Weighted clusters for the spin-1/2 J–Q model on the kagome lattice with fully connected hexagons, J = (1, 0.3, 1), Q = 1

Spins 1/2 sit on the infinite kagome lattice with fully connected hexagons. Its 2D cell has three sites (A1 to A3), and A2(0,−1) is A2 shifted by (0,−1) cells. Each cell's 15 bonds form three symmetry classes:
class 1, J₁ = 1: A1–A2, A1–A2(0,−1), A1–A3, A1–A3(1,−1), A2–A3, A2–A3(1,0) (making a connected net)
class 2, J₂ = 0.3: A1–A2(−1,0), A1–A2(1,−1), A1–A3(1,0), A1–A3(0,−1), A2–A3(0,1), A2–A3(1,−1) (second neighbours, making separate nets)
class 3, J₃ = 1: A1–A1(1,0), A2–A2(1,−1), A3–A3(0,1) (diameters of the hexagons, making chains)
H = Σ J Sᵢ·Sⱼ − Q Σ R counts each bond once, with Q = 1 and ħ = 1. Each cell has a term R on the rings A1–A2(0,−1)–A1(1,−1)–A2(1,−1), A1–A3–A1(0,1)–A3(1,0) and A2–A3(0,1)–A2(0,1)–A3(1,0). On a ring 1–2–3–4, R = Π₁₂Π₃₄ + Π₁₄Π₂₃, with the singlet projector Πᵢⱼ = 1/4 − Sᵢ·Sⱼ. Bound the ground-state energy per site, e.

Bounds are rounded outwards (lower ones down, upper ones up). Gaps and percentages come from the printed numbers.

Let c₁, c₂, c₃ be the means of ⟨S·S⟩ over each class and r that of ⟨R⟩ over the rings. Then e = 2c₁ + 0.6 c₂ + c₃ − r. One bond has S·S = −3/4, 1/4 at total spin 0, 1, with levels −0.75, 0.25 in classes 1 and 3; −0.225, 0.075 in class 2. R lies between 0 and 3/2. Term by term, e ≥ −3 × 0.75 − 2 × 0.225 − 1.5 = −4.2000.

Any state bounds e from above. These repeat a unit along the given cell vectors, perhaps with commuting or disjoint gates on top, so that interval arithmetic can evaluate them on the infinite lattice.
optimized unit | repeated by | e ≤
twelve unentangled spins | (2,0) (0,2) | −0.5816
one 12-site cluster | (2,0) (0,2) | −0.7696
one 12-site cluster joined by three 4-site gates | (2,−2) (1,1) | −0.8048

For Anderson's cluster bound, spread one cell's total couplings, 6 for c₁, 1.8 for c₂, 3 for c₃ and −3 for r, over the matching terms in a cluster, to make an operator W. Averaged over its symmetry copies, ⟨W⟩ = 3e in the ground state, so e ≥ λ/3 for its lowest eigenvalue λ. The weights can be tuned, and other terms added with weights that cancel over equivalent places, since neither changes that average. These are five of 38 clusters tried with tuned weights, each the best trade-off of bound and simplicity in its size range, except IV, picked as a weaker contrast:
I, a 5-site simplex with three of its 22 neighbours: A1, A3, A1(−1,0), A2(−1,0), A3(0,−1), A2(0,−1), A3(−1,0), A1(−1,1)
II, a 5-site simplex with five of its 22 neighbours: A1, A3, A1(−1,0), A2(−1,0), A3(0,−1), A2(0,−1), A3(−1,0), A1(−1,1), A2, A2(−1,−1)
III, a 5-site simplex with eight of its 22 neighbours: A1, A3, A1(−1,0), A2(−1,0), A3(0,−1), A2(0,−1), A2(−2,1), A3(−1,0), A1(−1,1), A2, A2(−1,−1), A1(0,−1), A3(1,−1)
IV, A1 with eight of its ten neighbours and four further sites: A1, A2, A3, A2(0,−1), A3(1,−1), A2(−1,0), A3(1,0), A3(0,−1), A2(1,−1), A1(0,1), A1(0,−1), A1(1,−1), A1(−1,1)
V, a tetrahedron with nine of its 19 neighbours and one further site: A1, A3, A1(−1,0), A2(−1,0), A1(−1,1), A2(0,−1), A3(0,−1), A1(0,−1), A2, A3(−1,0), A2(−1,−1), A3(1,−1), A3(0,1), A2(−2,1)

The table has certified lower bounds on e, with the number of free weights in brackets. The gap is from a row's best bound to the best trial state's energy, relative to 0.6798, that state's depth below the infinite-temperature energy −0.125.
cluster | sites | bonds by class | equal weights | tuned weights | added pair terms | added four-site terms | gap | seconds
I | 8 | 10+7+3 | −2.1164 | −1.2755 (9) | −1.2419 (11) | −1.1253 (61) | 47% | 0.4
II | 10 | 14+9+3 | −1.5701 | −1.1185 (13) | −1.1091 (19) | not run | 45% | 0.4
III | 13 | 18+14+4 | −1.2856 | −1.0206 (21) | −1.0153 (35) | not run | 31% | 5
IV | 13 | 18+12+6 | −1.2836 | −1.0888 (9) | −1.0832 (15) | not run | 41% | 1
V | 14 | 18+16+5 | −1.2519 | −1.0065 (20) | −1.0026 (40) | not run | 29% | 6
On V, tuned weights close 55% of the gap from −1.2519 and added pair terms 0.87%.

Number the sites of IV from 1 to 13. Each row's terms share its weight evenly.
for | terms | equal weight | mean in a ground state of that W | tuned weight
c₁ | 1–2, 1–3, 1–4, 1–5 | 4/3 | −0.142 | 1.58
c₁ | 2–3, 4–5 | 2/3 | −0.356 | 0.54
c₁ | 2–7, 3–6, 4–8, 5–9 | 4/3 | −0.127 | 2.9
c₁ | 2–10, 3–13, 4–11, 5–12 | 4/3 | 0.141 | 1.24
c₁ | 6–13, 7–10, 8–11, 9–12 | 4/3 | −0.481 | −0.26
c₂ | 1–6, 1–7, 1–8, 1–9 | 0.6 | −0.145 | 0.37
c₂ | 2–5, 3–4 | 0.3 | 0.079 | 0.95
c₂ | 2–13, 3–10, 4–12, 5–11 | 0.6 | −0.278 | −0.46
c₂ | 6–8, 7–9 | 0.3 | 0.118 | 0.94
c₃ | 2–9, 3–8, 4–6, 5–7 | 2 | −0.244 | 2.85
c₃ | 10–13, 11–12 | 1 | −0.321 | 0.15
r | 1–3–10–7, 1–4–12–9, 11–8–1–5, 13–6–1–2 | −2.4 | 0.628 | −2.18
r | 4–3–2–5 | −0.6 | 0.484 | −0.82
Equal weights let c₁ be −0.481 on 6–13 but 0.141 on the equivalent 2–10. Tuning gives these two terms the weights −0.065 and 0.31, and both means become −0.168 in a mixture of the tuned W's lowest states. For total Sᶻ = 1/2, 3/2, 5/2, 7/2, 9/2, W's lowest levels are −3.2664, −3.2399, −3.1600, −2.5048, −1.7842, and no other sector goes below the least of them. With these rounded weights, interval Cholesky factorization proves W ≥ −3.2664, so e ≥ −1.0888.

That optimum still tells apart operators that the lattice makes equivalent. Added terms equalize the set below, the best of up to four tried, using three of the six further free weights.
added terms | mean beforehand | weight
S·S on 2–8, 3–9, 4–7, 5–6 | 0.090 | −0.184
S·S on 2–12, 3–11, 4–13, 5–10 | 0.073 | −0.123
S·S on 6–10, 7–13, 8–12, 9–11 | 0.078 | −0.192
S·S on 6–11, 7–12, 8–13, 9–10 | 0.128 | 0.499
The 13 earlier weights are now 1.671, 0.355, 2.793, 1.558, −0.377, 0.483, 0.695, −0.387, 1.009, 2.847, 0.153, −2.098, −0.902. With this rounding, W ≥ −3.2503, so e ≥ −1.0835, a gain of 0.0053. The table's −1.0832 comes from a separate certificate, with all 15 free weights tuned to seven decimals.

The best lower bound is the table's entry for V with added pair terms, whose certificate isn't printed. So −1.0026 ≤ e ≤ −0.8048, which is 0.2232 to 0.4210 below the unentangled state's −0.5816.
uncertified mean | optimum of cluster V | best trial state | difference × coefficient in e
c₁ | −0.1530 | −0.1691 | −0.0322
c₂ | −0.0181 | 0.0701 | 0.0529
c₃ | −0.2518 | −0.2538 | −0.0020
r | 0.4338 | 0.2548 | 0.1790
The last column adds up to 0.1977, which differs from cluster V's gap of 0.1978 owing to rounding.

Retuning cluster III, without added terms, at other values of Q gives these bounds, beside its uncertified means:
Q | e ≥ | c₁ | c₂ | c₃ | r
0.25 | −0.7703 | −0.18 | 0.10 | −0.39 | 0.29
0.5 | −0.8460 | −0.18 | 0.09 | −0.38 | 0.32
0.75 | −0.9288 | −0.18 | 0.07 | −0.36 | 0.35
1.25 | −1.1408 | −0.11 | −0.12 | −0.19 | 0.53
1.5 | −1.2762 | −0.10 | −0.16 | −0.15 | 0.56
2 | −1.5640 | −0.09 | −0.20 | −0.10 | 0.58
Used as a trial state at another Q, the original ground state has energy e + (−r)(Q − 1), which can't be below that row's bound. Since e ≤ −0.8048, Q = 2 gives r ≤ (−1.5640 + 0.8048)/(−1) ≤ 0.760 and Q = 0.25 gives r ≥ (−0.7703 + 0.8048)/0.75 ≥ 0.046.